Closed-form bounds for a benzenoid C₃₃H₁₉ radical of eight rings in the Hubbard model

The molecule is C₃₃H₁₉, with the SMILES [CH]1C=CC=C2C1=CC=C1C=C3C(=CC4=C5C3=CC3=C(C6=CC=CC=C6C=C3)C5=CC=C4)C=C21. Its 33 carbons, numbered in that order, have one π orbital each, and the 40 bonds are 1–2–…–27, 28–29–30–31, 32–33, 1–6, 5–33, 9–33, 11–16, 12–32, 14–31, 15–28, 18–27, 19–28 and 20–25. The Hamiltonian is H = −t Σ hᵢⱼ + U Σ nᵢ↑nᵢ↓, where hᵢⱼ = Σσ (c†ᵢσ cⱼσ + h.c.) hops along a bond. Here t = 1 and U = 2.4, so energies are in units of t.

We bracket E₀, the lowest energy of this finite lattice model with 33 π electrons, from the bond graph and its spectrum. Working figures are rounded, while bounds come from interval arithmetic.

Bounds are rounded outwards (lower ones down, upper ones up), and working figures to the nearest. Gaps and percentages come from the printed bounds.

The graph is bipartite, with the 17 atoms 1, 3, 5, 7, 9, 11, 13, 15, 17, 19, 21, 23, 25, 27, 29, 31 and 32 on one sublattice and 16 on the other, so by Lieb's theorem the ground state has spin 1/2. Its adjacency matrix A has one zero eigenvalue, and the others are ±x, where y = x² solves y¹⁶ − 40y¹⁵ + 719y¹⁴ − … + 6316 = 0. So x = 2.6101, 2.4431, 2.2636, 1.9949, 1.8344, 1.6783, 1.5138, 1.4466, 1.2769, 1.2267, 1.1178, 1.0743, 0.9064, 0.7110, 0.6278 and 0.5380. Dropping the repulsion gives E₀ ≥ −2Σx ≥ −46.528.

Langer and Mattis's bound splits H − 19.8 by spin, into two copies of Tσ + 0.6Σsᵢ(nᵢσ − ½), where Tσ is one spin's hopping and sᵢ = 2nᵢ,−σ − 1 = ±1 is conserved. With s the diagonal matrix of those signs, each is at least −½tr√(A² + 0.36 − 0.6(As + sA)). Changing sign on one sublattice reverses only the last term, so by concavity it can be dropped:
E₀ ≥ 19.8 − tr√(A² + 0.36) ≈ 19.8 − 2(2.6782 + 2.5157 + 2.3418 + 2.0832 + 1.9300 + 1.7823 + 1.6284 + 1.5661 + 1.4108 + 1.3656 + 1.2687 + 1.2305 + 1.0870 + 0.9303 + 0.8684 + 0.8059) − 0.6 = −31.7858, and the certified bound is E₀ ≥ −31.786.

Counting closed walks avoids the eigenvalues. From tr A² = 80, Jensen's inequality gives E₀ ≥ 19.8 − 33√(80/33 + 0.36) ≥ −35.264. The graph has 40 bonds, 61 two-bond paths, 94 three-bond paths, 14 three-armed stars and eight 6-cycles, so tr A⁴ = 2×40 + 4×61 = 324 and tr A⁶ = 2×40 + 12×61 + 6×94 + 12×14 + 12×8 = 1640. The Gauss rule with these moments of y = x² has nodes at the roots of 1073y² − 7050y + 6556, 1.1213 and 5.4491, with weights 23.0648 and 9.9352. It can only overestimate √(y + 0.36), whose fourth derivative is negative, so E₀ ≥ −32.218, which recovers 88% of the 3.478 that Jensen lost.

For upper bounds, let the two spins fill the negative levels of −A with opposite staggered potentials ±Δ. At Δ = 0.4, with ω = √(x² + Δ²), each eigenvalue ±x contributes −x²/ω to the hopping energy and Δ/ω to the total staggered moment.

x | eigenvalues | ω | x²/ω | Δ/ω
2.6101 | 2 | 2.6406 | 2.5800 | 0.1515
2.4431 | 2 | 2.4756 | 2.4110 | 0.1616
2.2636 | 2 | 2.2987 | 2.2290 | 0.1740
1.9949 | 2 | 2.0346 | 1.9560 | 0.1966
1.8344 | 2 | 1.8775 | 1.7923 | 0.2130
1.6783 | 2 | 1.7253 | 1.6326 | 0.2318
1.5138 | 2 | 1.5658 | 1.4635 | 0.2555
1.4466 | 2 | 1.5009 | 1.3943 | 0.2665
1.2769 | 2 | 1.3381 | 1.2185 | 0.2989
1.2267 | 2 | 1.2903 | 1.1662 | 0.3100
1.1178 | 2 | 1.1872 | 1.0525 | 0.3369
1.0743 | 2 | 1.1464 | 1.0067 | 0.3489
0.9064 | 2 | 0.9907 | 0.8293 | 0.4038
0.7110 | 2 | 0.8158 | 0.6197 | 0.4903
0.6278 | 2 | 0.7444 | 0.5295 | 0.5373
0.5380 | 2 | 0.6704 | 0.4317 | 0.5967
0.0000 | 1 | 0.4000 | 0.0000 | 1.0000

The hopping energy is −44.6256, and the moment per atom is m = 0.33172. Each atom's double occupancy is (1 − mᵢ²)/4, and uneven moments only lower the total, so this spin-density wave's repulsion is at most 19.8(1 − m²) ≈ 17.6212, and E₀ ≤ −27.004. A self-consistent unrestricted determinant reaches −27.068, with |n↑ − n↓| = 0.51 (13), 0.44 (17, 32), 0.42 (10, 31), 0.41 (29), 0.38 (7), 0.37 (8), 0.36 (26, 27), 0.34 (30), 0.33 (1, 21, 24), 0.32 (4), 0.30 (2, 3, 19, 22, 23), 0.29 (11), 0.28 (16), 0.27 (9, 12, 14, 33), 0.26 (15, 28), 0.25 (5, 18) and 0.23 (6, 20, 25) on the atoms in brackets.

A product of singlets puts the six-electron ground state on the hexagons {1, 2, 3, 4, 5, 6}, {9, 10, 11, 12, 32, 33}, {14, 15, 28, 29, 30, 31} and {18, 19, 20, 25, 26, 27} (at most −4.9928 each) and the two-electron one on 7–8, 16–17, 21–22 and 23–24 (1.2 − √5.44 = −1.1324 each), and leaves one electron on atom 13. The other 12 bonds average to zero, so E₀ ≤ −24.500.

With the unrestricted determinant, −31.786 ≤ E₀ ≤ −27.068, a gap of 17% of that state's binding energy from separate atoms. Redoing the closed-form constructions at other U gives:

U | E₀ ≥ | ≤ spin-density wave | ≤ product of singlets | gap to the best of these
0.5 | −42.739 | −42.405 | −36.163 | 0.79%
1 | −39.362 | −38.285 | −32.650 | 2.8%
2 | −33.701 | −30.105 | −26.581 | 12%
4 | −25.644 | −18.301 | −17.988 | 40%
8 | −16.718 | −9.758 | −10.080 | 66%
16 | −9.450 | −4.968 | −5.226 | 81%